A Delsarte–Yudin test of a cyclic code of length 62 and dimension 12 over GF(2) as a ground state of 1/(r² + 2) on S⁶¹

N = 4096 classical particles lie on the unit sphere in ℝ⁶², and r is the chord between two. The energy E sums 1/(r² + 2) over all 8386560 pairs, and E₀ is its minimum. The candidate is the sequences of length 62 over GF(2) that obey the linear recurrence with characteristic polynomial z¹² + z¹¹ + z⁷ + z⁵ + z³ + 1, with each symbol replaced by ±1 and the whole vector normalized.

Bounds are rounded outwards (lower ones down, upper ones up). Unlike other decimals, differences from a bound (also as percentages) use its printed value.

Words that differ in w places have the inner product 1 − (1/31)w. The code is linear, and listing it gives each word's partners as 186 at w = 22, 310 at w = 24, 527 at w = 30, 2048 at w = 31, 527 at w = 32, 310 at w = 38, 186 at w = 40, 1 at w = 62.

With t = x·y = 1 − r²/2, a pair has f(t) = 1/(4 − 2t). The zonal polynomials of S⁶¹ are P₁ = t, P₂ = (62t² − 1)/61, P₃ = (64t³ − 3t)/61, P₄ = (1408t⁴ − 128t² + 1)/1281, P₅ = (1496t⁵ − 220t³ + 5t)/1281, P₆ = (20944t⁶ − 4488t⁴ + 198t² − 1)/16653, … Decimals are calculated from unrounded values, and then rounded.
t | partners n | f | P₂ | P₃ | P₄ | P₅
−1 | 1 | 1/6 | 1 | −1 | 1 | −1
−9/31 | 186 | 31/142 | 131/1891 | −0.011396 | 0.00016716 | 0.00066067
−7/31 | 310 | 31/138 | 67/1891 | −1771/1817251 | −0.0014567 | 0.00041039
−1/31 | 527 | 31/126 | −29/1891 | 2819/1817251 | 0.00067785 | −0.00012019
0 | 2048 | 1/4 | −1/61 | 0 | 1/1281 | 0
1/31 | 527 | 31/122 | −29/1891 | −2819/1817251 | 0.00067785 | 0.00012019
7/31 | 310 | 31/110 | 67/1891 | 1771/1817251 | −0.0014567 | −0.00041039
9/31 | 186 | 31/106 | 131/1891 | 20709/1817251 | 0.00016716 | −0.00066067
So E/N = ½ Σ n f = 513.86921. The candidate's structure factors S_k = 1 + Σ n P_k are S₁ = 0, S₂ = 0, S₃ = 0, S₄ = 3.4723, S₅ = 0, S₆ = 1.7524, so it's a 3-design. Any configuration's S_k are sums of squares, and for h = Σ c_k P_k,
2E/N = 4096c₀ − h(1) + Σ n (f − h) + Σ_(k≥1) c_k S_k.
A bound needs h ≤ f and c₁, c₂, … ≥ 0.

In an ideal 5-design, the 4095 partners would have Σt = −1, Σt² = 2017/31, Σt³ = −1, Σt⁴ = 65/31, Σt⁵ = −1. Gauss quadrature puts them at the roots of 133184t³ + 121024t² − 2461t − 1891, that is at −0.9119, −0.1232, 0.1264, with weights 1.6, 2071.03, 2022.38. Let h touch f nearby. The divided differences of f at −6/7, −6/7, −1/7, −1/7, 1/7, 1/7 are
order 0: 7/40, 7/40, 7/30, 7/30, 7/26, 7/26
order 1: 49/800, 49/600, 49/450, 49/390, 49/338
order 2: 343/12000, 343/9000, 343/5850, 343/5070
order 3: 2401/180000, 2401/117000, 2401/76050
order 4: 16807/2340000, 16807/1521000
order 5: 0.0038674885
Newton's products expand as
t + 6/7 = 6/7 + P₁
(t + 6/7)² = 2281/3038 + (12/7) P₁ + (61/62) P₂
(t + 6/7)²(t + 1/7) = 2869/21266 + (3219/3136) P₁ + (793/434) P₂ + (61/64) P₃
(t + 6/7)²(t + 1/7)² = 341347/9527168 + (531/1568) P₁ + (21960/16709) P₂ + (61/32) P₃ + (1281/1408) P₄
(t + 6/7)²(t + 1/7)²(t − 1/7) = 22919/66690176 + (96419/3380608) P₁ + (27145/116963) P₂ + (112423/106624) P₃ + (2379/1408) P₄ + (1281/1496) P₅
So h = 0.25101924 + 0.12648456 P₁ + 0.062832213 P₂ + 0.030483059 P₃ + 0.013069254 P₄ + 0.0033116663 P₅. The slack f − h = (117649/30420000)(t + 6/7)²(t + 1/7)²(t − 1/7)²/(2 − t) is nonnegative on [−1, 1). Hence E₀/N ≥ (4096c₀ − h(1))/2 ≈ (4096 × 0.25101924 − 609/1250)/2, and
513.8438 ≤ E₀/N ≤ 513.8693.

These bounds differ by 0.0255, which is 27% of the 0.0945 saved over random positions. Of the slack, under 0.1% comes from t = −1, 0.8% from t = −9/31, 0.4% from t = −7/31, 0.5% from t = −1/31, 2.4% from t = 0, 0.6% from t = 1/31, 1.5% from t = 7/31, 4.5% from t = 9/31 and 89.3% from S₄.

Lower degrees give 511.8 (degree 1, contacts at −0.0002), 513.17 (degree 2, contacts at −1, 0.016), 513.838 (degree 3, contacts at −0.134, 0.119) and 513.843 (degree 4, contacts at −1, −0.124, 0.126).